A strict-correlation bound on the ground state of five electrons hopping on 12 sites of a triangular lattice

A finite lattice model has five spin-polarized electrons, at most one per site. Along two unit vectors at 60°, the sites are A (3,0), B (2,1), C (3,1), D (1,2), E (2,2), F (0,3), G (1,3), H (2,3), J (1,4), K (2,4), L (1,5), M (2,5):

     A
    B C
   D E
  F G H
     J K
      L M

The Coulomb pair energy 120/r is rounded to w = 120, 69, 60, 45, 40, 35, 33, 30, 28, 26 at squared distances r² = 1, 3, 4, 7, 9, 12, 13, 16, 19, 21. A trap 24r² around H gives the rounded site energies v = A 168, B 96, C 72, D 72, E 24, F 96, G 24, H 0, J 24, K 24, L 72, M 96. With n_i counting the particles on site i, the Hamiltonian is Ĥ = T + Σ v_i n_i + W, where W is the total repulsion and T hops with amplitude −t = −20 along the bonds AB, AC, BC, BD, BE, CE, DE, DF, DG, EG, EH, FG, GH, GJ, HJ, HK, JK, JL, KL, KM, LM. E₀ is its lowest eigenvalue.

Bounds are rounded outwards (lower ones down, upper ones up). Gaps come from the printed numbers.

The pair energies are
    B   C   D   E   F   G   H   J   K   L   M
A 120 120  60  69  40  45  45  35  33  28  26
B     120 120 120  60  69  60  45  40  33  30
C          69 120  45  60  69  45  45  35  33
D             120 120 120  69  60  45  40  33
E                  69 120 120  69  60  45  40
F                     120  60  69  45  45  35
G                         120 120  69  60  45
H                             120 120  69  60
J                                 120 120  69
K                                     120 120
L                                         120

Upper bounds. Without hopping, the best configuration (list of occupied sites) is CDHJM, with repulsion 69 + 69 + 45 + 33 + 69 + 60 + 33 + 120 + 60 + 69 = 627 and site energy 264, so E₀ ≤ 891. A trial vector from diagonalizing 792 states gives E₀ ≤ 775.44, with ⟨n⟩ = A 0.17, B 0.18, C 0.64, D 0.32, E 0.33, F 0.59, G 0.17, H 0.64, J 0.61, K 0.22, L 0.28, M 0.86 (rounding makes them total 5.01). Gaps are relative to the 115.56 that hopping gains.

Lower bounds. For any potential u, Ĥ = (T + Σ (v_i + u_i) n_i) + (W − Σ u_i n_i). The first part describes free fermions, and is at least the sum of its lowest filled levels, which are rounded down here. The second is classical, and is at least its minimum over the 792 configurations.
1. Take u = 0. The filled levels sum to −50.28 − 8.69 + 22.99 + 24.61 + 46.81 = 35.44. The classical minimum is 517, at ACFJM (tied with AEFLM). So E₀ ≥ 552.44 (gap 193%).
2. Take u = −v, which leaves bare hopping. The filled levels sum to −77.42 − 56.56 − 35.96 − 16.29 − 1.55 = −187.78. The classical minimum is 627 + 264 = 891, at CDHJM. So E₀ ≥ 703.22 (gap 62%).
3. Take the mean field of the trial occupations, Σ_{j≠i} w_ij ⟨n_j⟩, rounded and shifted: u = (36, 109, 37, 114, 166, 38, 205, 128, 119, 178, 121, 0). The filled levels sum to 81.10 + 89.80 + 101.28 + 122.01 + 147.57 = 541.76. The classical minimum is 649 − 706 = −57, at AEGKL. So E₀ ≥ 484.76 (gap 252%).
4. Maximize over u, which is Kohn–Sham theory with the strictly correlated functional, and round: u = (0, 78, 73, 90, 149, 66, 161, 158, 127, 124, 88, 53). The filled levels sum to 85.03 + 101.32 + 125.35 + 140.59 + 159.15 = 611.44. The classical minimum is 521 − 395 = 126, at AEFJM (tied with BFHJM, CDHJM and CEFJM). So E₀ ≥ 737.44 (gap 33%).

Before u is rounded, mixtures of the free ground states and of the classical minima share one density, A 0.27, B 0.23, C 0.53, D 0.43, E 0.35, F 0.42, G 0.23, H 0.55, J 0.63, K 0.37, L 0.37, M 0.63 (uncertified; rounding makes them total 5.01). The determinant of the filled levels is itself a trial state, with energy at most 792.2. The gap of 38.00 has two sources: the trial vector lies 10.79 above step 4's sum of levels and 27.21 above its classical minimum. Eight of the vector's likeliest configurations are
configuration | repulsion W | Σu | W − Σu above its minimum | probability
CFHJM | 605 | 477 | 2 | 0.090
CDHJM | 627 | 501 | 0 | 0.082
CEFJM | 594 | 468 | 0 | 0.059
CFHLM | 571 | 438 | 7 | 0.040
CDHLM | 597 | 462 | 9 | 0.035
BFHJM | 608 | 482 | 0 | 0.032
CFHKM | 632 | 474 | 32 | 0.023
AEFJM | 521 | 395 | 0 | 0.022

Changing the hopping, with u optimized anew and each gap relative to that hopping's gain:
t | E₀ ≥, with u = 0 | E₀ ≥, best u | E₀ ≤ | gap
2 | 612.4 | 885.16 | 888.40 | 125%
8 | 603.3 | 842.46 | 863.01 | 73%
20 | 552.4 | 737.44 | 775.44 | 33%
80 | 59.4 | 186.16 | 236.50 | 7.7%
200 | −1044.0 | −932.81 | −882.15 | 2.9%